Two spinless fermions on a ring with a barrier

Two spinless fermions (ħ = m = 1) move in the continuum on a ring of circumference 4, with −2 ≤ x ≤ 2, in the potential v(x) = χ[−0.5, 0.5], where χ is 1 on its interval and 0 elsewhere. They have the Gaussian repulsion w(r) = 4 exp(−4r²) along the chord r = (4/π)|sin(πΔx/4)|. E is the lowest level without flux. What does a flux Φ of half a quantum do?

Bounds, including those on w and one-particle levels, are rounded outwards (lower ones down, upper ones up). Gaps come from the printed numbers.

The lowest one-particle levels are:
Φ | orbital | free wavenumber | energy to first order in v | certified at least
0 | 1 | 0 | 0 + 0.250 | 0.175
0 | 2, 3 | ±(1/2)π | 1.234 + 0.250 ± 0.159 | 1.315, 1.675
0 | 4, 5 | ±π | 4.935 + 0.250 ± 0 | 5.174, 5.215
½ | 1, 2 | ±(1/4)π | 0.308 + 0.250 ± 0.225 | 0.330, 0.715
½ | 3, 4 | ±(3/4)π | 2.776 + 0.250 ± 0.075 | 2.938, 3.147
Dropping w gives E ≥ 0.175 + 1.315 = 1.490, and w ≥ w(4/π) ≥ 0.006 raises that to 1.496.

A preliminary trial state gives E ≤ 1.64. Bazley's inequality w ≥ P[P(w + c)⁻¹P]⁻¹P − c holds for any projection P and shift c > 0. If P keeps the orbital products with energy under the cutoff 1.64 + c, all others stay at or above 1.64, and a finite matrix gives the bound. For the orbitals (1,2) alone, ⟨w⟩ ≈ 0.956 − 0.791 ≈ 0.165 would become 1/3.924 − 0.2 ≈ 0.055 at c = 0.2. The cutoff 1.84 keeps one state and gives 1.545. The final trial state's main configurations in the first eight orbitals have these uncertified weights.
orbitals | energy | in that matrix's lowest state | in the final trial state
(1,2) | 0.175 + 1.315 = 1.490 | 1.0000 | 0.9951
(2,3) | 1.315 + 1.675 = 2.990 | left out | 0.0022
(2,5) | 1.315 + 5.215 = 6.530 | left out | 0.0013
(3,4) | 1.675 + 5.174 = 6.849 | left out | 0.0011
all others | – | under 0.0005 | 0.0003

Rayleigh–Ritz gives upper bounds, and gaps are relative to w's effect, 0.142.
c | cutoff | states | lower | upper | gap | time
0.2 | 1.84 | 1 | 1.54 | 1.66 | 85% | 20 ms
3 | 4.64 | 3 | 1.616 | 1.652 | 25% | 20 ms
10 | 11.64 | 12 | 1.6306 | 1.6353 | 3.3% | 20 ms
30 | 31.64 | 37 | 1.632297 | 1.632356 | 0.042% | 20 ms
So 1.632297 ≤ E ≤ 1.632356. The trial state has ⟨w⟩ ≈ 0.122 and largest natural occupations 0.999, 0.999, 0.001, 0.001.

The same method encloses the other state.
state | bound without w | main orbitals and weight | lower | upper | minus E
lowest level at Φ = ½ | 1.045 | (1,2), over 99% | 1.190945 | 1.191002 | [−0.441411, −0.441295]
The flux lowers the ground state by between 0.441295 and 0.441411.

Other repulsions give:
w | ground state at Φ = 0 | at Φ = ½ | shift
0.4 exp(−4r²) | [1.50706, 1.50708] | [1.06237, 1.06239] | [−0.44471, −0.44467]
exp(−4r²) | [1.53037, 1.53040] | [1.08617, 1.08620] | [−0.44423, −0.44417]
2 exp(−4r²) | [1.56685, 1.56689] | [1.12355, 1.12359] | [−0.44334, −0.44326]
6 exp(−4r²) | [1.68970, 1.68979] | [1.25033, 1.25041] | [−0.43946, −0.43929]